Is the CCSD density matrix that of any state? Hydrogen peroxide (HOOH) with O–H at 1.6 Å, (6e, 6o)

The model geometry is C2, with these bond lengths in Å: O1–O2 1.42; O1–H1, O2–H2 0.97. Angle: H1–O1–O2 101°. Dihedral: H1–O1–O2–H2 −117°. From there O1–H1 and O2–H2 are set to 1.6 Å, the pieces moving rigidly. H is the Coulomb Hamiltonian of 6 electrons in the 6 natural orbitals of a ¹A CASSCF/def2-SVP solution, with 6 inner orbitals (3 a, 3 b) kept full. This finite model is defined by its integrals in double precision, and its lower bounds say nothing about the continuum.

Orbitals (C2 labels; main atomic weights):
1 (a): σ(O1–O2); O 2p 99%
2 (b): σ(O–H); O 2p 65%, H 1s 35%
3 (a): σ(O–H); O 2p 57%, H 1s 43%
4 (b): σ*(O–H); H 1s 64%, O 2p 34%
5 (a): σ*(O–H); H 1s 54%, O 2p 43%
6 (b): σ*(O1–O2); O 2p 87%, O 2s 10%

The determinant Φ with occupations |222000⟩ lies at −150.3535 hartree. E is H's lowest singlet eigenvalue, in millihartree (mEh) from there, and −E will be called the correlation energy. Which positivity conditions do the CCSD moments break, and does that take the CCSD energy below E?

Energy bounds are rounded outwards (lower ones down, upper ones up), and the Hartree–Fock, MP2, CCSD and CCSD(T) energies towards E. The bounds' gaps, and the percentages that follow, come from the printed numbers.

⟨H⟩ is linear in the one- and two-electron density matrices (the moments), so its minimum under conditions that every state obeys is a lower bound, here certified in interval arithmetic. The minimizing moments are called the optimum. With annihilators a, occupations n = a†a and their total N, ⟨B†B⟩ ≥ 0 for any linear combination B of monomials aa (D), a†a† (Q) or a†a (G). For aaa (T1) or a†aa (T2), the three-electron terms cancel in ⟨B†B + BB†⟩ ≥ 0. The moments are spin-invariant, and obey the sum rules ⟨X(N − 6)⟩ = ⟨XS_z⟩ = 0 for X = 1 or a†a.

Full CI (92 ¹A functions) gives a state Ψ with the leading weights |222000⟩ 0.785, |211110⟩ 0.082, |220200⟩ 0.025, |220020⟩ 0.024, |022002⟩ 0.023, |202200⟩ 0.019. Ψ proves E ≤ −204.492 and is numerically exact, so a lower bound's gap to that is its own slack. MP2, CCSD (iterated from the CISD amplitudes) and CCSD(T) are floating-point values for the same H, on the restricted Hartree–Fock solution that Φ relaxes to. Its HOMO–LUMO gap is 0.56 hartree. In mEh from Φ, it lies at −1.808, MP2 at −135.392, CCSD at −202.942 and CCSD(T) at −203.431.

The CCSD moments are symmetrized matrix elements between its left (Λ) and right states. They obey the sum rules and give its energy, but since the two states differ, squares need not be positive. Like the optima, they are uncertified. In this selection, n with no arrow counts both spins, and S is an orbital's spin.
rounded mean of | Ψ | CCSD | DQG+T1+T2 | DQG
n₁ | 1.929 | 1.932 | 1.927 | 1.917
n₂ | 1.818 | 1.820 | 1.818 | 1.818
n₃ | 1.789 | 1.792 | 1.789 | 1.778
n₄ | 0.200 | 0.198 | 0.200 | 0.210
n₅ | 0.193 | 0.191 | 0.193 | 0.193
n₆ | 0.071 | 0.068 | 0.073 | 0.083
a†₆↑a†₆↓a₁↓a₁↑ | −0.167 | −0.165 | −0.168 | −0.174
a†₄↑a†₄↓a₃↓a₃↑ | −0.158 | −0.160 | −0.158 | −0.170
a†₅↑a†₅↓a₃↓a₃↑ | −0.155 | −0.152 | −0.154 | −0.161
S₂·S₃ | −0.063 | −0.070 | −0.063 | −0.062
S₄·S₅ | −0.063 | −0.070 | −0.063 | −0.060

An eigenvalue is the least value of a condition's mean square over B with coefficients of norm 1. For the CCSD moments:
condition | eigenvalue | its operator B
D | −0.00045 | 0.81 a₆↓a₆↑ − 0.47 a₅↓a₅↑ − 0.23 a₄↓a₄↑ + 0.13 a₁↓a₁↑ + 0.12 a₆↓a₄↑ + …
Q | −0.00079 | 0.93 a†₂↑a†₂↓ − 0.29 a†₁↑a†₁↓ + 0.14 a†₄↑a†₄↓ + 0.14 a†₅↑a†₅↓ + …
G | −0.0018 | 0.46 a†₁↑a₆↑ + 0.46 a†₁↓a₆↓ + 0.41 a†₂↑a₅↑ + 0.41 a†₂↓a₅↓ + 0.32 a†₃↑a₄↑ + …
T1 | −0.00002 | 0.49 a₆↓a₄↑a₂↑ + 0.44 a₆↓a₅↑a₃↑ − 0.37 a₆↑a₄↑a₂↓ − 0.34 a₆↑a₅↑a₃↓ + 0.26 a₄↑a₃↑a₁↓ + …
T2 | −0.0044 | 0.36 n₄↓a₃↑ + 0.34 n₅↑a₃↑ + 0.33 n₅↓a₃↑ + 0.33 n₄↑a₃↑ − 0.22 a†₃↓a₄↓a₄↑ + …

CCSD violates D, for example on orbitals 1 [σ(O1–O2)] and 6 [σ*(O1–O2)]. Take B₁ = a₁↓a₁↑ and B₂ = a₆↓a₆↑.
rounded mean of | Ψ | CCSD
B₁†B₁ = n₁↑n₁↓ | 0.95895 | 0.96035
B₂†B₂ = n₆↑n₆↓ | 0.02951 | 0.02821
B₁†B₂ = a†₁↑a†₁↓a₆↓a₆↑ | −0.16722 | −0.16527
In the last column the cross term's size exceeds the Cauchy–Schwarz limit √(0.96035×0.02821) = 0.16459. For B = B₁ + 6B₂, ⟨B†B⟩ = 0.96035 + 36×0.02821 − 12×0.16527 = −0.00733, against 0.01467 in Ψ.

CCSD violates Q, for example on orbitals 2 [σ(O–H)] and 4, 5 [σ*(O–H)]. Take B₁ = a†₅↑a†₅↓, B₂ = a†₄↑a†₄↓ and B₃ = a†₂↑a†₂↓.
rounded mean of | Ψ | CCSD
B₁†B₁ = (1−n₅↑)(1−n₅↓) = 1 − n₅↑ − n₅↓ + n₅↑n₅↓ | 0.8578 | 0.8544
B₂†B₂ = (1−n₄↑)(1−n₄↓) = 1 − n₄↑ − n₄↓ + n₄↑n₄↓ | 0.8550 | 0.8516
B₃†B₃ = (1−n₂↑)(1−n₂↓) = 1 − n₂↑ − n₂↓ + n₂↑n₂↓ | 0.0450 | 0.0399
B₁†B₂ = a₅↓a₅↑a†₄↑a†₄↓ = a†₄↑a†₄↓a₅↓a₅↑ | 0.0429 | 0.0474
B₁†B₃ = a₅↓a₅↑a†₂↑a†₂↓ = a†₂↑a†₂↓a₅↓a₅↑ | −0.1301 | −0.1339
B₂†B₃ = a₄↓a₄↑a†₂↑a†₂↓ = a†₂↑a†₂↓a₄↓a₄↑ | −0.1398 | −0.1367
For B = B₁ + B₂ + 7B₃, the last column gives ⟨B†B⟩ = 0.8544 + 0.8516 + 49×0.0399 + 2×0.0474 − 14×0.1339 − 14×0.1367 = −0.0325, against 0.2250 in Ψ.

CCSD violates G, for example on orbitals 2, 3 [σ(O–H)] and 4, 5 [σ*(O–H)]. Take B₁ = a†₄↑a₂↓, B₂ = a†₅↑a₃↓ and B₃ = a†₂↑a₄↓.
rounded mean of | Ψ | CCSD
B₁†B₁ = n₂↓(1−n₄↑) = n₂↓ − n₂↓n₄↑ | 0.8574 | 0.8529
B₂†B₂ = n₃↓(1−n₅↑) = n₃↓ − n₃↓n₅↑ | 0.8521 | 0.8477
B₃†B₃ = (1−n₂↑)n₄↓ = n₄↓ − n₂↑n₄↓ | 0.0482 | 0.0419
B₁†B₂ = a†₂↓a₄↑a†₅↑a₃↓ = −a†₂↓a†₅↑a₄↑a₃↓ | 0.0411 | 0.0445
B₁†B₃ = a†₂↓a₄↑a†₂↑a₄↓ = −a†₂↑a†₂↓a₄↓a₄↑ | 0.1398 | 0.1367
B₂†B₃ = a†₃↓a₅↑a†₂↑a₄↓ = a†₂↑a†₃↓a₅↑a₄↓ | 0.1388 | 0.1385
For B = 2B₁ + 2B₂ − 13B₃, the last column gives ⟨B†B⟩ = 4×0.8529 + 4×0.8477 + 169×0.0419 + 8×0.0445 − 52×0.1367 − 52×0.1385 = −0.0709, against 0.8254 in Ψ.

The lower bounds L are:
conditions | L | gap over −E | seconds
DQ | −970.782 | 375% | 0.09
DQG | −214.691 | 5.0% | 0.1
DQG+T1 | −208.345 | 1.9% | 0.3
DQG+T1+T2 | −205.351 | 0.42% | 0.9
Each comes with an identity ⟨H⟩ − L = a sum of squares, which holds for any moments that obey the sum rules. Split by condition, the certificates found give, in mEh:
certificate | moments | D | Q | G | T1 | T2 | rounding | ⟨H⟩ − L
DQ | Ψ | 421.105 | 345.184 | – | – | – | 0.001 | 766.290
DQ | CCSD | 422.552 | 345.288 | – | – | – | 0.000 | 767.840
DQG | Ψ | 0.935 | 1.115 | 8.148 | – | – | 0.001 | 10.199
DQG | CCSD | 0.857 | 0.975 | 9.918 | – | – | −0.001 | 11.749
DQG+T1 | Ψ | 0.140 | 0.225 | 3.148 | 0.339 | – | 0.001 | 3.853
DQG+T1 | CCSD | 0.066 | 0.041 | 4.874 | 0.423 | – | −0.001 | 5.403
DQG+T1+T2 | Ψ | 0.006 | 0.004 | 0.530 | 0.007 | 0.311 | 0.001 | 0.859
DQG+T1+T2 | CCSD | 0.003 | 0.003 | 1.625 | 0.029 | 0.749 | 0.000 | 2.409

CCSD is at least 1.550 mEh above E (about 0.76% of −E), although no state has its moments. CCSD(T) is at least 1.061 mEh above E (about 0.52% of −E). MP2 is at least 69.100 mEh above E (about 34% of −E).